Rydberg blockade on a 23-site patch of the kagome lattice, at detuning Δ = 1.5

23 atoms sit on a triangular grid of spacing 1 (dots are empty):
   .   .   .   .   1   .   .   .
 .   .   .   2   3   4   5   .   .
   .   .   .   6   .   7   .   .
 8   9  10  11  12  13  14  15  16
   .   .  17   .  18   .   .   .
 .   .  19  20  21  22   .   .   .
   .   .   .  23   .   .   .   .
A radius of 1.9 blockades 58 pairs. No such pair may be doubly excited. In units of half the Rabi frequency, H = −Σ σˣᵢ − Δk on the allowed configurations, where k counts excited atoms and Δ = 1.5. Bound the lowest energy E₀.

Bounds, including those on Hψ/ψ, ⟨k⟩ and the cliques' levels, are rounded outwards (lower ones down, upper ones up). Widths come from the printed bounds.

Keeping the blockade only inside the cliques {1,3,4}, {2,6,11}, {5,7,14}, {8,9}, {10,17,19}, {12,13,18}, {15,16}, {20}, {21,22,23} enlarges the space, which can only lower the energy. Each clique is then a superatom whose drive grows as √size, with lowest level −(1.5 + √(2.25 + 4×3))/2 > −2.638, −(1.5 + √(2.25 + 4×2))/2 > −2.351 and −(1.5 + √(2.25 + 4×1))/2 = −2, so E₀ ≥ −6×2.638 − 2×2.351 − 2 = −22.53.

Off-diagonal elements are ≤ 0, so E₀ ≥ min Hψ/ψ for any ψ > 0 (Barta). The N(k) configurations with k excitations leave at most F(k) atoms free to be excited. Take ψ = 0.94ᵏ. Then Hψ/ψ (last column) is lowest for an excited set that leaves the most free:
k | N | such a set | its free atoms | F | −k/0.94 − 1.5k − 0.94F ≥
0 | 1 | {} | {1…23} | 23 | −21.62
1 | 23 | {8} | {1…7,10…23} | 21 | −22.31
2 | 195 | {8,16} | {1…7,10…14,17…23} | 19 | −22.99
3 | 791 | {1,8,16} | {6,7,10…14,17…23} | 14 | −20.86
4 | 1665 | {2,8,10,16} | {4,5,7,12,13,14,18,20,21,22,23} | 11 | −20.6
5 | 1830 | {2,4,8,14,16} | {10,12,17,19…23} | 8 | −20.34
6 | 996 | {2,4,8,10,14,16} | {12,20,21,22,23} | 5 | −20.09
7 | 238 | {2,4,8,10,12,14,16} | {20,22,23} | 3 | −20.77
8 | 22 | {2,4,8,10,12,14,16,20} | {22} | 1 | −21.46
9 | 1 | {2,4,8,10,12,14,16,20,22} | {} | 0 | −23.08
So this ψ gives E₀ ≥ −23.08. From above, ψ = 1.3ᵏ weights the rows by N×1.69ᵏ ≈ 1, 38.9, 557, 3818, 13,582, 25,228, 23,205, 9371, 1464, 112. The unrounded weights give ⟨k⟩ ≥ 5.306, so E₀ ≤ −(1.5 + 2/1.3)⟨k⟩ ≤ −16.12.

Now let ψ be any function of k. Barta gives E₀ ≥ −20.55 if every ratio r(k) = ψ(k+1)/ψ(k) has F(k)r(k) ≤ 20.55 − 1.5k − k/r(k−1). Rounding each down:
  r(0) = 20.55/23 → 0.8934
  r(1) = (20.55 − 1.5 − 1/0.8934)/21 → 0.8538
  r(2) = (20.55 − 3 − 2/0.8538)/19 → 0.8003
  r(3) = (20.55 − 4.5 − 3/0.8003)/14 → 0.8786
  r(4) = (20.55 − 6 − 4/0.8786)/11 → 0.9088
  r(5) = (20.55 − 7.5 − 5/0.9088)/8 → 0.9435
  r(6) = (20.55 − 9 − 6/0.9435)/5 → 1.0381
  r(7) = (20.55 − 10.5 − 7/1.0381)/3 → 1.1023
  r(8) = (20.55 − 12 − 8/1.1023)/1 → 1.2924
and finally 20.55 − 13.5 − 9/1.2924 ≈ 0.086 ≥ 0. This is a tridiagonal eigenproblem with squared off-diagonals (k+1)F(k) = 23, 42, 57, 56, 55, 48, 35, 24, 9. Rayleigh's upper bound replaces F(k) by its mean (k+1)N(k+1)/N(k), giving 23, 2²×195/23 ≈ 33.9, 3²×791/195 ≈ 36.5, 4²×1665/791 ≈ 33.7, 5²×1830/1665 ≈ 27.5, 6²×996/1830 ≈ 19.6, 7²×238/996 ≈ 11.7, 8²×22/238 ≈ 5.92, 9²×1/22 ≈ 3.68.

Or each excited atom brings its own factor:
atoms | neighbours | factor | true occupation ≈
8, 16 | 8: {9} | 1.37 | 0.78
9, 15 | 9: {8,10,17} | 0.86 | 0.01
1, 23 | 1: {2,3,4,5} | 0.75 | 0.01
2, 22 | 2: {1,3,6,11} | 1.07 | 0.78
5, 19 | 5: {1,4,7,14} | 0.84 | 0.01
10, 14 | 10: {6,9,11,17,19} | 1.07 | 0.75
3, 21 | 3: {1,2,4,6,7,12} | 0.84 | 0.001
4, 20 | 4: {1,3,5,6,7,13} | 1.07 | 0.75
6, 18 | 6: {2,3,4,10,11,12,13} | 0.75 | 0.0002
7, 17 | 7: {3,4,5,12,13,14,15} | 0.75 | 0.001
11, 13 | 11: {2,6,10,12,17,18,20} | 0.84 | 0.0003
12 | 12: {3,6,7,11,13,17,18,21} | 1.07 | 0.79
Of the 5762 configurations, none is worse than the first of these three:
  {2,4,8,10,12,14,16,20,22} excited, none free: −13.5 − 7/1.07 − 2/1.37 ≥ −21.502
  none excited, all free: −6×0.75 − 7×1.07 − 6×0.84 − 2×1.37 − 2×0.86 ≥ −21.490
  {8} excited, {1…7,10…23} free: −1.5 − 1/1.37 − 6×0.75 − 7×1.07 − 6×0.84 − 0.86 − 1.37 ≥ −21.490
So E₀ ≥ −21.502, against −23.08 with one factor.

Barta's and Rayleigh's bounds, each optimized separately, with parameters counted after symmetry and widths relative to the 4.6294 that driving provably gains below −13.5:
  ψ(k), from the two tridiagonal eigenvalues (9 parameters): [−20.5483, −16.3399], 91%
  a factor per excited atom (12 parameters): [−21.4846, −18.1189], 73%
  × a function of k (20 parameters): [−19.8283, −18.1209], 37%
  × a factor per free atom (31 parameters, 0.5 s): [−18.3747, −18.1287], 5.3%
  × pair factors at distance 2 in the blockade graph (76 parameters, 6 s): [−18.1848, −18.1291], 1.2%
  eigenvector (all 5762 configurations): [−18.1295, −18.1294]

Eigenvectors also give E₀ ≥ −16.4435 at Δ = 1.25 and −19.9176 at 1.75. By concavity in Δ, the ground state's ⟨k⟩ lies between 4(18.1294 − 16.4435) = 6.7436 and 4(19.9176 − 18.1294) = 7.1528.